Model of an ion on its third red and first blue sidebands with a Kerr term: bounds on ⟨a†²a²⟩

A doublet (σz = ±1, σ₊ = σ₋† = |↑⟩⟨↓|) couples to an untruncated oscillator a. In units of a's quantum,
H = a†a + 0.25σz + 0.2a†²a² + 0.15(a³σ₊ + a†³σ₋) + 0.2(a†σ₊ + aσ₋).
Enclose ⟨a†²a²⟩ in the lowest of the states that H connects to |0,↓⟩ (no quanta).

Bounds are rounded outwards (lower ones down, upper ones up), and pivots are rounded down. Widths come from the printed numbers.

a³σ₊ annihilates |0,↓⟩, and a†σ₊ and a†³σ₋ alternately generate |0,↓⟩, |1,↑⟩, |4,↓⟩, |5,↑⟩, |8,↓⟩, …. In this chain d(n) = ⟨n|H|n⟩ and β(n) = ⟨n−1|H|n⟩², counting sites from 0.
|4j,↓⟩: d(2j) = 4j − 0.25 + 0.2(4j)(4j−1) = 3.2j² + 3.2j − 0.25, β(2j) = 0.0225(4j)(4j−1)(4j−2).
|4j+1,↑⟩: d(2j+1) = (4j+1) + 0.25 + 0.2(4j+1)(4j) = 3.2j² + 4.8j + 1.25, β(2j+1) = 0.04(4j+1).
Thus d = −0.25, 1.25, 6.15, 9.25, 18.95, 23.65, 38.15, 44.45, … and β = 0, 0.04, 0.54, 0.2, 7.56, 0.36, 29.7, 0.52, ….

The lowest state is a trial state for H + εa†²a², whose lowest level therefore obeys E(ε) ≤ E(0) + ε⟨a†²a²⟩. So E(0) is needed from above, and E(±ε) from below. The state ψ = (50, −7, 1) has Σψ² = 2550 and Σdψ² = −625 + 61.25 + 6.15 = −557.6, and the links subtract 2(350√0.04 + 7√0.54) ≥ 150.28, so ⟨H⟩ ≤ (−557.6 − 150.28)/2550 ≤ −0.2776. Its own value of a†²a², (12)/2550 ≈ 0.00471, is no bound.

For ε = 0.05, d(2j) = 4j² + 3j − 0.25 and d(2j+1) = 4j² + 5j + 1.25. For any weight q > 0, a link can lower the energy by at most qψ(n)² + (β/q)ψ(n−1)², by a completed square. So H ≥ diag R, with R(n) = d(n) − q(n) − β(n+1)/q(n+1) and q(0) = 0. The weights q(2j) = 0.1(4j)(4j−1) and q(2j+1) = 0.1(4j+1) give
R(2j) = 4j² + 3j − 0.25 − 0.1(4j)(4j−1) − 0.4 = 2.4j² + 3.4j − 0.65,
R(2j+1) = 4j² + 5j + 1.25 − 0.1(4j+1) − 0.225(4j+2) = 4j² + 3.7j + 0.7.
Beyond site 3, R(n) ≥ R(4) = 15.75 ≥ x = −0.2777, so there the pivots of H − x, eliminated inwards by p(n) = d(n) − x − β(n+1)/p(n+1), are at least q(n). From q(4) = 5.6, rounding down:
p(3): 10.5277 − 7.56/5.6 → 9.1777
p(2): 7.0277 − 0.2/9.1777 → 7.0059
p(1): 1.5277 − 0.54/7.0059 → 1.4506
p(0): 0.0277 − 0.04/1.4506 → 0.0001
All are positive, so E(0.05) ≥ −0.2777.

For ε = −0.05, d(2j) = 2.4j² + 3.4j − 0.25 and d(2j+1) = 2.4j² + 4.6j + 1.25. The same q gives R(2j) = 0.8j² + 3.8j − 0.65 and R(2j+1) = 2.4j² + 3.3j + 0.7. Beyond site 3, R(n) ≥ R(4) = 10.15 ≥ x = −0.278, and from q(4) = 5.6:
p(3): 8.528 − 7.56/5.6 → 7.178
p(2): 5.828 − 0.2/7.178 → 5.8001
p(1): 1.528 − 0.54/5.8001 → 1.4348
p(0): 0.028 − 0.04/1.4348 → 0.0001
So E(−0.05) ≥ −0.278.

Hence ⟨a†²a²⟩ ≥ (−0.2777 + 0.2776)/0.05 = −0.002 (which is trivial) and ⟨a†²a²⟩ ≤ (−0.2776 + 0.278)/0.05 = 0.008. With more digits in the energies, and ⟨a†²a²⟩ ≈ 0.00299 as the scale:
last site kept | ε | lower | upper | width/⟨a†²a²⟩
1 | ±0.1 | −0.11 | 0.11 | 74
1 | ±0.01 | −1.06 | 1.06 | 709
1 | ±0.001 | −10.6 | 10.6 | 7090
3 | ±0.1 | 0.0024 | 0.0038 | 0.47
3 | ±0.01 | 0.00284 | 0.00314 | 0.10
3 | ±0.001 | 0.0021 | 0.0039 | 0.60
5 | ±0.1 | 0.0024 | 0.0038 | 0.47
5 | ±0.01 | 0.00292 | 0.00305 | 0.043
5 | ±0.001 | 0.002980 | 0.002993 | 0.0043

The curvature −E″(0) ≈ 0.012 adds about 0.012|ε| to the width at small ε, while errors in the energies are divided by |ε|. From the row with last site 5 and ε = ±0.001, 0.002980 ≤ ⟨a†²a²⟩ ≤ 0.002993.